The three lowest ³P° levels of Li⁺, with the repulsion screened at κ = 1.5

Two electrons move in continuous space around a fixed nucleus of charge 3. In atomic units,
H = p₁²/2 + p₂²/2 − 3/r₁ − 3/r₂ + exp(−1.5r₁₂)/r₁₂.
The ³P° sector has L = 1, odd parity and antisymmetry in the positions of 1 and 2. Its continuum starts at E∞ = −4.5, the 1s energy of Li²⁺. Enclose its lowest levels E₁ ≤ E₂ ≤ E₃, relative to the binding energies Bₖ = E∞ − Eₖ, taking the bound on E₄ from a homotopy.

Bounds and the final ranges are rounded outwards (lower ends down, upper ends up), but Ritz values along the path to the nearest. Gaps, shortfalls and margins come from the printed numbers, unless stated otherwise.

The start. Dropping exp(−1.5r₁₂)/r₁₂ leaves the hydrogenic H(0), whose lowest ³P° levels are at least −5.6250 (1s2p), −5.0000 (1s3p), −4.7813 (1s4p), −4.6800 (1s5p), −4.6250 (1s6p), −4.5919 (1s7p), −4.5704 (1s8p), −4.5556 (1s9p) and −4.5450 (1s10p).

The homotopy. H(t) = H(0) + t × exp(−1.5r₁₂)/r₁₂ increases with t, so a lower bound on a level holds for all later t. Each step picks a t at which level j is still under the known bound ρ on level j + 1, and bounds level j by Temple's inequality, Eⱼ ≥ ⟨H⟩ − σ²/(ρ − ⟨H⟩), for a function of 161 terms with variance σ². It starts from H(0)'s level 6, and rounds each bound down:
t | known | ⟨H(t)⟩ | σ² | new
1 | E₆ ≥ −4.5919 | −4.62211 | 3.38e-6 | E₅ ≥ −4.6223
1 | E₅ ≥ −4.6223 | −4.67052 | 2.20e-4 | E₄ ≥ −4.6751
So the index falls from 6 to 4, and that level's Ritz value at t = 1 is −4.6750.

The lowest Ritz values along the path, in the homotopy's space of 161 terms:
t | E₁ | E₂ | E₃ | E₄ | E₅
0 | −5.6250 | −5.0000 | −4.7813 | −4.6800 | −4.6250
0.25 | −5.5981 | −4.9936 | −4.7787 | −4.6787 | −4.6243
0.5 | −5.5727 | −4.9875 | −4.7762 | −4.6775 | −4.6236
0.75 | −5.5486 | −4.9814 | −4.7738 | −4.6762 | −4.6228
1 | −5.5259 | −4.9756 | −4.7714 | −4.6750 | −4.6221

Temple and Lehmann. Take the bound on E₄ as ρ = −4.6751. No level lies between E₃ and ρ, so (H − E₃)(H + 4.6751) ≥ 0. Any ψ with ⟨H⟩ < −4.6751 and variance σ² then gives E₃ ≥ ⟨H⟩ − σ²/(−4.6751 − ⟨H⟩). Temple's bound uses the third Rayleigh–Ritz function, and Lehmann's the function that maximizes the right-hand side, among
ψ = [w₂P(Ω) + w₁P(Ω − 2)] exp(−3r₁ − 0.65r₂) + w₂P(Ω − 2) exp(−4.5r₁ − 4.5r₂) − (1 ↔ 2),
where wⱼ = xⱼ + iyⱼ, and each P(n) is any polynomial of degree n in r₁, r₂, r₁₂ (absent for n < 0). The table gives the Ritz upper bound, that function's variance, the two lower bounds, and the gap from Lehmann to Ritz.
Ω | terms | Ritz | σ² | Temple | Lehmann | gap/B₃ | seconds
1 | 4 | −0.63 | 7.96 | – | – | – | 0.03
2 | 12 | −4.7665 | 0.00243 | −4.794 | −4.785 | 0.068 | 0.07
3 | 28 | −4.7712 | 0.00152 | −4.788 | −4.7778 | 0.024 | 0.2
4 | 55 | −4.77136 | 7.70e-4 | −4.7794 | −4.77214 | 0.0029 | 0.5
5 | 96 | −4.77138 | 1.63e-4 | −4.7731 | −4.77150 | 4.4e-4 | 2
6 | 154 | −4.771386 | 2.31e-5 | −4.77163 | −4.771434 | 1.8e-4 | 3
Up to Ω = 1 the Ritz value exceeds −4.6751, so no lower bound is given. Interval arithmetic certifies −4.771434 ≤ E₃ ≤ −4.771386, and the upper bound gives the scale B₃ ≈ 0.2714.

A certificate of 10 terms:
ψ = (1 − 0.7r₂ + 0.016r₁₂ + 0.096r₂² − 0.0031r₁₂² + 0.00027r₂r₁₂²) w₂ exp(−3r₁ − 0.65r₂) + (−0.091 − 0.53r₂ − 0.16r₁ + 0.52r₁₂) w₂ exp(−4.5r₁ − 4.5r₂) − (1 ↔ 2)
has ⟨H⟩ ≈ −4.76663 and σ² ≈ 0.00110. Subtracting 0.00110/0.09153 gives E₃ ≥ −4.7787, which is 0.027 B₃ short of the upper bound. Refitting without each term in turn, with unrounded coefficients, multiplies the shortfall by 18, 21, 1.2, 26, 1.2, 1.1, 1.1, 1.2, 1.0, 1.5.

What mattered for E₃. With the space at Ω = 5 restricted in one way at a time, the unrounded bounds lie this far from the unrounded Ritz value at Ω = 6, in units of B₃:
restriction | terms | Ritz above | Lehmann below
full space | 96 | 1.4e-5 | 3.9e-4
without exp(−4.5r₁ − 4.5r₂) | 76 | 3.9e-4 | 5.4e-4
no r₁₂ in P | 41 | 2.7e-4 | 5.8e-4
even powers of r₁₂ in P | 60 | 9.7e-5 | 5.7e-4
P linear in r₁₂ | 68 | 2.6e-5 | 5.2e-4
P quadratic in r₁₂ | 84 | 1.5e-5 | 4.2e-4
only the factor w₂ | 76 | 1.6e-5 | 4.1e-4

Level 2. The lower bound on E₃, rounded down, now serves as ρ = −4.772, with
ψ = [w₂P(Ω) + w₁P(Ω − 2)] exp(−3r₁ − 1.5r₂) + w₂P(Ω − 2) exp(−4.5r₁ − 4.5r₂) − (1 ↔ 2).
Ω | terms | Ritz | σ² | Temple | Lehmann | gap/B₂ | seconds
1 | 4 | −4.59 | 0.847 | – | – | – | 0.03
2 | 12 | −4.933 | 0.186 | −6.1 | −5.16 | 0.48 | 0.1
3 | 28 | −4.970 | 0.0361 | −5.16 | −4.983 | 0.027 | 0.2
4 | 55 | −4.9751 | 0.00534 | −5.002 | −4.9763 | 0.0025 | 0.4
5 | 96 | −4.975559 | 5.04e-4 | −4.9781 | −4.975642 | 1.7e-4 | 1
6 | 154 | −4.9755913 | 3.76e-5 | −4.97578 | −4.9755986 | 1.5e-5 | 3
Up to Ω = 1 the Ritz value exceeds −4.772, so no lower bound is given. At Ω = 2, by the unrounded values, Lehmann gives up about 0.016 in ⟨H⟩ to cut σ² from 0.186 to 0.0340. So −4.9755986 ≤ E₂ ≤ −4.9755913, and the upper bound gives the scale B₂ ≈ 0.4756.

A certificate of 9 terms:
ψ = (1 − 0.35r₂ + 0.14r₁₂ + 0.29r₂² − 0.05r₁₂² − 0.18r₂³ + 0.0058r₁₂³) w₂ exp(−3r₁ − 1.5r₂) + (−0.2 − 0.32r₁) w₂ exp(−4.5r₁ − 4.5r₂) − (1 ↔ 2)
has ⟨H⟩ ≈ −4.9630 and σ² ≈ 0.00470. Subtracting 0.00470/0.191 gives E₂ ≥ −4.988, which is 0.026 B₂ short of the upper bound. Refitted without each term in turn, the shortfall grows by factors of 18, 1.6, 2.8, 1.9, 1.7, 14, 1.3, 1.4, 1.3.

Uncertified moments of three trial functions for E₂, where a cusp is the mean logarithmic slope of ψ at contact:
function | Ritz, Ω = 2 | Lehmann, Ω = 2 | Ritz, Ω = 6
⟨r₁⟩ = ⟨r₂⟩ | 1.967 | 1.846 | 2.439
⟨r₁₂⟩ | 3.497 | 3.267 | 4.422
⟨1/r₁₂⟩ | 0.3815 | 0.4255 | 0.2994
cusp in r₁ (Kato's value: −3) | −3.039 | −3.003 | −3.000

Level 1. The lower bound on E₂, rounded down, now serves as ρ = −4.976, with
ψ = [w₂P(Ω) + w₁P(Ω − 2)] exp(−3r₁ − 2.2r₂) + w₂P(Ω − 2) exp(−4.5r₁ − 4.5r₂) − (1 ↔ 2).
Ω | terms | Ritz | σ² | Temple | Lehmann | gap/B₁ | seconds
0 | 1 | −5.167 | 1.15 | −11.2 | −11.2 | 5.9 | 0.02
1 | 4 | −5.480 | 0.194 | −5.87 | −5.64 | 0.16 | 0.03
2 | 12 | −5.5221 | 0.0432 | −5.602 | −5.5308 | 0.0085 | 0.1
3 | 28 | −5.52568 | 0.00440 | −5.5337 | −5.52630 | 6.0e-4 | 0.3
4 | 55 | −5.525895 | 2.34e-4 | −5.52633 | −5.525950 | 5.4e-5 | 0.4
5 | 96 | −5.5259034 | 1.63e-5 | −5.525934 | −5.5259116 | 8.0e-6 | 2
6 | 154 | −5.5259038 | 1.06e-6 | −5.5259058 | −5.5259049 | 1.1e-6 | 3
At Ω = 2, by the unrounded values, Lehmann gives up about 0.0064 in ⟨H⟩ to cut σ² from 0.0432 to 0.00807. So −5.5259049 ≤ E₁ ≤ −5.5259038, and the upper bound gives the scale B₁ ≈ 1.026.

A certificate of 8 terms:
ψ = (1 + r₂ + 0.3r₁₂ − 0.11r₁r₂ + 0.13r₁r₁₂ − 0.066r₁₂² + 0.34r₂³) w₂ exp(−3r₁ − 2.2r₂) + (0.075r₁₂) w₁ exp(−3r₁ − 2.2r₂) − (1 ↔ 2)
has ⟨H⟩ ≈ −5.52510 and σ² ≈ 0.00267. Subtracting 0.00267/0.5491 gives E₁ ≥ −5.5300, which is 0.0040 B₁ short of the upper bound. Refitted without each term in turn, the shortfall grows by factors of 52, 32, 4.2, 1.3, 1.4, 2.0, 26, 1.2.

Where the slack in E₁ is. By quadrature, each range of the larger distance holds these shares of the Ritz function's probability and variance:
max(r₁, r₂) | probability at Ω = 5 | σ² at Ω = 2 | σ² at Ω = 5
below 0.2 | < 0.1% | 11.1% | 21.1%
0.2 to 0.6 | 1.7% | 49.5% | 24.4%
0.6 to 2 | 62.1% | 27.7% | 36.1%
2 to 5 | 36.0% | 11.5% | 15.1%
above 5 | 0.2% | 0.2% | 3.3%

What the starting level buys:
start at t = 0 | steps in t | E₄ ≥ | margin over E₃'s upper bound, in B₃
E₄ ≥ −4.68 | none | −4.68 | 0.34
E₅ ≥ −4.625 | 1 | −4.6752 | 0.35
E₆ ≥ −4.5919 | 1, 1 | −4.6751 | 0.35
E₇ ≥ −4.5704 | 1, 1, 1 | −4.6751 | 0.35
E₈ ≥ −4.5556 | 1, 1, 1, 1 | −4.6751 | 0.35
E₉ ≥ −4.545 | 1, 1, 1, 1, 1 | −4.6751 | 0.35

What follows. One unit of energy is about 27.211 eV, and the approximate values come from the lower ends. The last 2 columns show how far each lower bound falls short of the best upper one, divided by that level's scale.
k | Bₖ | ≈ Bₖ in eV | H(0) | Lehmann
1 | 1.0259038 to 1.0259049 | 27.9 | 0.097 | 1.1e-6
2 | 0.4755913 to 0.4755986 | 12.9 | 0.051 | 1.5e-5
3 | 0.271386 to 0.271434 | 7.38 | 0.037 | 1.8e-4
The fourth ³P° level is bound by at most 0.18.